He⁺ in a hard sphere with a field gradient and a magnetic field

In atomic units and without spin, H = ½(p + A)² − 2/r − 9(2z² − x² − y²), with A = 4(−y, x, 0), in the continuum ball r < 1, with ψ = 0 at its wall. Enclose E, the lowest level with L_z = −1 and even parity in z. Levels are counted within that sector.

Bounds are rounded outwards (lower ones and floors down, upper ones up). Gaps come from the printed numbers.

Split off U = −9(2z² − x² − y²) + 8(x² + y²), which is at least −18 in the ball. The rest, including 4L_z, separates, and local energies bound its first levels:
level | orbital | at least | with U = −18
1 | 2p | 2.30 | −15.70
2 | 4f | 17.36 | −0.64
3 | 3p | 21.07 | 3.07
4 | 6h | 36.98 | 18.98

Try f = r(1 − r)Y(1, −1), where Y(ℓ, m) are normalized spherical harmonics with Condon–Shortley signs.
  (2z² − x² − y²)Y(1, −1) = r²[−(2/5)Y(1, −1) + (6√14/35)Y(3, −1)], and ⟨r²⟩ = 5/12.
  (x² + y²)Y(1, −1) = r²[(4/5)Y(1, −1) − (2√14/35)Y(3, −1)], and ⟨r²⟩ = 5/12.
With ⟨½p²⟩ = 21/2 and ⟨1/r⟩ = 7/4, E ≤ 10.5 − 3.5 − 4 + 1.5 + 8/3 ≤ 7.17, and the variance is 67.40. Temple's bound E ≥ ⟨H⟩ − variance/(ρ − ⟨H⟩) needs a floor ρ under level 2 but above ⟨H⟩, and −0.64 is too low.

To raise it, replace U by sU − 18(1 − s), so that every level rises with s. A floor ρ for one level then stays valid at larger s. There, each negative root of (H − ρ)v = μ(H − ρ)²v in a basis gives a floor ρ + 1/μ for one of the levels below (Lehmann). With 56 polynomials, and each s chosen beforehand from their Ritz values:
s | floor used | new floors, from level 1 | seconds, given the matrices
0.7 | 18.98 for level 4 | −1.02, 11.59, 18.43 | 0.003
1 | 18.43 for level 3 | 5.01, 16.61 | 0.002
With ρ = 16.61 as the floor for level 2, the single function f gives E ≥ 7.167 − 67.40/9.443 ≥ 0.0. Four orthogonal functions, each normalized, do better:
function | row of H | row of H² | coefficient
r(1 − r)Y(1, −1) | 7.167, 5.809, −3.447, 0 | 118.758, 327.467, −116.852, −69.085 | 50
r(1 − r)(r − 5/8)Y(1, −1) | 5.809, 28.155, −2.670, −2.565 | 327.467, 1440.345, −200.660, −321.765 | −10
r³(1 − r)Y(3, −1) | −3.447, −2.670, 21.135, 12.084 | −116.852, −200.660, 880.890, 1989.043 | 9
r³(1 − r)(r − 3/4)Y(3, −1) | 0, −2.565, 12.084, 60.250 | −69.085, −321.765, 1989.043, 7809.090 | −2
That mixture has ⟨H⟩ ≈ 13717.611/2685 ≈ 5.109, ⟨H²⟩ ≈ 76343.802/2685 ≈ 28.433 and variance 2.33, so 4.90 ≤ E ≤ 5.11.

Lehmann's lower bound is Temple's for the best mixture. Here it and Ritz's upper bound use polynomials in r, x, y and z that vanish at the wall, and Δ ≈ 11.6 is the distance to level 2.
degree | functions | Lehmann from 16.61 | Ritz | gap/Δ | seconds, given the matrices
2 | 1 | 0.0 | 7.2 | 0.62 | 0.003
3 | 2 | 4.79 | 5.67 | 0.076 | 0.003
4 | 4 | 4.86 | 5.21 | 0.030 | 0.003
5 | 6 | 5.008 | 5.049 | 0.0035 | 0.003
6 | 9 | 5.0180 | 5.0275 | 8.2e-4 | 0.003
8 | 16 | 5.01909 | 5.01938 | 2.5e-5 | 0.003
10 | 25 | 5.019219 | 5.019234 | 1.3e-6 | 0.003
12 | 36 | 5.019232712 | 5.019232788 | 6.6e-9 | 0.004
The first floor, −0.64, is below E itself.

The best function has ⟨2z² − x² − y²⟩ ≈ −0.00405 (f has −0.167) and ⟨x² + y²⟩ ≈ 0.226 (f has 0.333), and its largest weights are 0.9483 on Y(1, −1), 0.0507 on Y(3, −1), 9.5e-4 on Y(5, −1) and 7.8e-6 on Y(7, −1) (uncertified).

Scaling the applied fields:
factor | steps in s | level 2's floor before | after | lower | upper
0.1 | 1 | 19.16 | 20.80 | 6.0490 | 6.0491
0.3 | 1 | 14.76 | 19.74 | 5.6431 | 5.6432
0.7 | 1 | 5.96 | 17.84 | 5.1727 | 5.1728
1 | 2 | −0.64 | 16.61 | 5.0192 | 5.0193
1.3 | 3 | −7.24 | 15.56 | 4.9303 | 4.9304